Temple and Lehmann bounds for a Coulomb potential with delayed screening in the s wave

In the continuum in three dimensions, H = −½∇² + V(r) in atomic units, with V(r) = −(1/r + 0.4)e^(−0.4r). Bound the lowest level E with ℓ = 0, using N-term polynomials in r times r e^(−r) or in r² times r e^(−0.3r²) as reduced radial functions. Errors are relative to the binding energy.

Bounds are rounded outwards (lower ones down, upper ones up). Errors and the gap come from the printed numbers.

Temple's bound, E ≥ ⟨H⟩ − σ²/(ρ − ⟨H⟩) with σ² = ⟨H²⟩ − ⟨H⟩², follows from (H − E)(H − ρ) ≥ 0. It needs a ρ above ⟨H⟩ and no higher than the rest of this sector's spectrum. Interval arithmetic shows V ≥ −1/r. That Coulomb potential, a constant plus ½[−b/r] with b = 2, adds ½[−b²/(2n + 2)²] to that constant for n nodes. It therefore has its second level at ½[−(2/4)²] ≈ −0.1250, so take ρ = −0.125. For reference, node counting gives −0.426842276 < E < −0.426842275. The tables give the N-term Ritz upper bound, that state's variance and Temple bound, and Lehmann's lower bound. Brackets give errors from the middle of the node count's interval.

For u = r e^(−r), Hu/u = 1/r − 0.5 − e^(−0.4r)/r − 0.4e^(−0.4r). ⟨1/r⟩ = 1, ⟨e^(−0.4r)/r⟩ = 25/36 ≈ 0.694444444 and ⟨e^(−0.4r)⟩ = 125/216 ≈ 0.578703704, so ⟨H⟩ ≈ −0.42592593. The square is 1/r² − 1/r + 0.25 − 2e^(−0.4r)/r² + 0.2e^(−0.4r)/r + 0.4e^(−0.4r) + e^(−0.8r)/r² + 0.8e^(−0.8r)/r + 0.16e^(−0.8r), so ⟨H²⟩ ≈ 2.000000000 − 1.000000000 + 0.250000000 − 3.333333333 + 0.138888889 + 0.231481481 + 1.428571429 + 0.408163265 + 0.058309038 ≈ 0.182080769 and σ² ≈ 0.00066787. Temple subtracts 0.00066787/0.30093 ≈ 0.002219.
With u normalized and ru added, the matrices of 1, H and H² are S ≈ [[1, 1.5], [1.5, 3]], H ≈ [[−0.425926, −0.618056], [−0.618056, −0.705633]] and G ≈ [[0.182081, 0.273945], [0.273945, 1.10131]]. From the unrounded entries, Ritz's equation is λ² + 0.17232510λ − 0.10859387 ≈ 0. Lehmann's bound, the best Temple bound in the span, is the root below ρ of det(G − ρH − λ(H − ρS)), here λ² − 2.0737557λ − 1.0694018 ≈ 0.
N | Ritz | its σ² | its Temple bound | Lehmann
1 | −0.42592 (0.22%) | 0.000668 | −0.4282 (0.32%) | −0.4282 (0.32%)
2 | −0.426776 (0.016%) | 0.000795 | −0.4295 (0.62%) | −0.42754 (0.16%)
3 | −0.426819 (0.0055%) | 0.000265 | −0.42770 (0.20%) | −0.42701 (0.039%)
4 | −0.4268398 (0.00058%) | 0.0000306 | −0.426942 (0.023%) | −0.426857 (0.0034%)
6 | −0.4268422707 (1.1×10⁻⁶%) | 4.07×10⁻⁸ | −0.42684241 (0.000032%) | −0.426842288 (2.9×10⁻⁶%)
At N = 6 (70 ms), the Ritz state's innermost 1% of probability carries 77% of σ², and its outermost 1% carries 6%.

For u = r e^(−0.3r²), Hu/u = 0.9 − 0.18r² − e^(−0.4r)/r − 0.4e^(−0.4r). ⟨r²⟩ = 5/2 = 2.5, ⟨e^(−0.4r)/r⟩ ≈ 0.56832188 and ⟨e^(−0.4r)⟩ ≈ 0.57485153, so ⟨H⟩ ≈ −0.348262. The square is 0.81 − 0.324r² + 0.0324r⁴ − 1.8e^(−0.4r)/r − 0.72e^(−0.4r) + 0.36r e^(−0.4r) + 0.144r²e^(−0.4r) + e^(−0.8r)/r² + 0.8e^(−0.8r)/r + 0.16e^(−0.8r), so ⟨H²⟩ ≈ 0.8100 − 0.8100 + 0.3375 − 1.0230 − 0.4139 + 0.2720 + 0.1707 + 0.7289 + 0.3105 + 0.0558 ≈ 0.4385 and σ² ≈ 0.3172. Temple subtracts 0.3172/0.2233 ≈ 1.421.
Adding r²u gives S ≈ [[1, 2.5], [2.5, 10.4167]], H ≈ [[−0.348262, −0.854693], [−0.854693, −0.378338]] and G ≈ [[0.43846, 0.573603], [0.573603, 2.96865]]. From the unrounded entries, Ritz's equation is λ² − 0.0641738λ − 0.143697 ≈ 0. Lehmann's is λ² + 0.437291λ − 1.87091 ≈ 0.
N | Ritz | its σ² | its Temple bound | Lehmann
1 | −0.348 (18%) | 0.317 | −1.77 (315%) | −1.77 (315%)
2 | −0.348 (18%) | 0.322 | −1.80 (322%) | −1.61 (277%)
3 | −0.391 (8.4%) | 0.307 | −1.55 (263%) | −1.196 (180%)
4 | −0.394 (7.7%) | 0.320 | −1.59 (273%) | −1.175 (175%)
6 | −0.406 (4.9%) | 0.318 | −1.54 (261%) | −1.057 (148%)
8 | −0.412 (3.5%) | 0.312 | −1.50 (251%) | −1.003 (135%)
At N = 8 (1.7 s), the Ritz state's innermost 1% of probability carries 81% of σ², and its outermost 1% carries 1%.

With ρ = −0.125, the tables give at best −0.426842288 ≤ E ≤ −0.4268422707, a gap of 4.1×10⁻⁶%.